Certified correlations of the spin-(1, ½) Heisenberg two-leg ladder

Each cell n ∈ ℤ has spins aₙ and bₙ of lengths 1 and ½ (ħ = 1), and

H = Σₙ [aₙ·aₙ₊₁ + bₙ·bₙ₊₁ + 0.75 aₙ·bₙ].

Bound the mean of O = bₙ·aₙ₊₂, averaged over n, in every ground state, and then other correlations.

Bounds, including those on probabilities, are rounded outwards (lower ones down, upper ones up). Widths and probabilities come from the printed bounds.

The spectrum of O runs from −1 to 0.5. A matrix-product state of bond dimension χ = 48 has energy at most U = −2.1538 per cell. A ground state of H is a trial state for H + tΣₙO, so if that operator's energy is at least L(t), then t⟨O⟩ ≥ L(t) − U.

For t = 1, that operator is the sum of the translates of

K = 0.495 a₂·a₃ + 0.505 a₃·a₄ + 0.515 b₁·b₂ + 0.485 b₂·b₃ + 0.36 a₂·b₂ + 0.39 a₃·b₃ + 0.525 b₁·a₃ + 0.475 b₂·a₄.

The lowest sectors of K begin at −2.227 for total spin ½, −2.84003 for 3/2 and −1.665 for 5/2. So ⟨O⟩ ≥ (−2.841 + 2.1538)/1 ≥ −0.688.

For t = −0.5, take

K = 0.52 a₂·a₃ + 0.48 a₃·a₄ + 0.45 b₁·b₂ + 0.55 b₂·b₃ + 0.37 a₂·b₂ + 0.38 a₃·b₃ − 0.2 b₁·a₃ − 0.3 b₂·a₄.

The lowest sectors of K begin at −2.166 for total spin ½, −2.1691 for 3/2 and −1.423 for 5/2. So ⟨O⟩ ≤ (−2.170 + 2.1538)/(−0.5) ≤ 0.033.

Averaged over translations, any state's density matrix on the consecutive sites b₁, a₂, b₂, a₃, b₃, a₄, b₄, a₅, b₅ (written b₁…b₅) has equal marginals on its first and last seven spins. Minimizing the energy over all such matrices, at round values of t picked with hindsight from the optimization below, gives:

t | L(t) | ⟨O⟩
−1 | −2.096 | ≤ −0.057
−0.5 | −2.061 | ≤ −0.185
−0.2 | −2.1471 | ≤ −0.033
0.5 | −2.474 | ≥ −0.641
1 | −2.767 | ≥ −0.614
2 | −3.503 | ≥ −0.675

With t optimized for each side, and shown rounded, the interval closes as follows. Each row rests on separate certificates, which are not printed. Widths are fractions of the operator's spectral range.

best cluster tried of each length, by L(0) | L(0) | best t (lower, upper) | ⟨O⟩ | width | time
a₁…a₃ | −2.422 | 2.37, −0.87 | −0.826 to 0.193 | 68% | 0.06 s
b₁…a₄ | −2.277 | 0.999, −0.5757 | −0.686 to −0.025 | 44% | 0.09 s
b₁…b₄ | −2.266 | 1.019, −0.519 | −0.685 to −0.094 | 39% | 0.1 s
a₁…b₄ | −2.266 | 1.019, −0.606 | −0.685 to −0.135 | 37% | 0.4 s
b₁…b₅ | −2.230 | 0.86, −0.486 | −0.611 to −0.185 | 28% | 3 s

Without any U, b₁…b₅ allows −1 to 0.5; with U = −1.62499 (χ = 1), −0.911 to 0.411; with U = −1.973 (χ = 2), −0.760 to 0.105; with U = −2.108 (χ = 4), −0.658 to −0.099; with U = −2.137 (χ = 8), −0.629 to −0.152.

The same method bounds other means. The last two columns, from the density matrix that gives L(0) and from the trial state, are uncertified.

operator | spectral range | proved on b₁…b₅ | width | at L(0) | trial state
aₙ·aₙ₊₁ | 3 | −1.468 to −1.237 | 7.7% | −1.369 | −1.309
bₙ·bₙ₊₁ | 1 | −0.452 to −0.285 | 17% | −0.390 | −0.371
aₙ·bₙ | 1.5 | −0.835 to −0.314 | 35% | −0.629 | −0.632
bₙ·aₙ₊₁ | 1.5 | 0.261 to 0.498 | 16% | 0.448 | 0.435
bₙ·aₙ₊₂ | 1.5 | −0.611 to −0.185 | 28% | −0.441 | −0.367
aₙ·aₙ₊₂ | 3 | 0.632 to 1 | 12% | 0.917 | 0.772
bₙ·bₙ₊₂ | 1 | 0.088 to 0.25 | 16% | 0.212 | 0.186
bₙ·aₙ₊₃ | 1.5 | 0.112 to 0.496 | 26% | 0.432 | 0.293
aₙ·aₙ₊₃ | 3 | −1.469 to −0.382 | 36% | −1.097 | −0.628

These averages over n have consequences. The spins aₙ and aₙ₊₁ are entangled for at least some n, as −1.237 < −1, the limit for separable states. The spins bₙ and bₙ₊₁ are entangled for at least some n, as −0.285 < −0.25, and form a singlet with mean probability 53.5 to 70.2%. The spins aₙ and bₙ add up to ½ with mean probability 54.2 to 89.0%.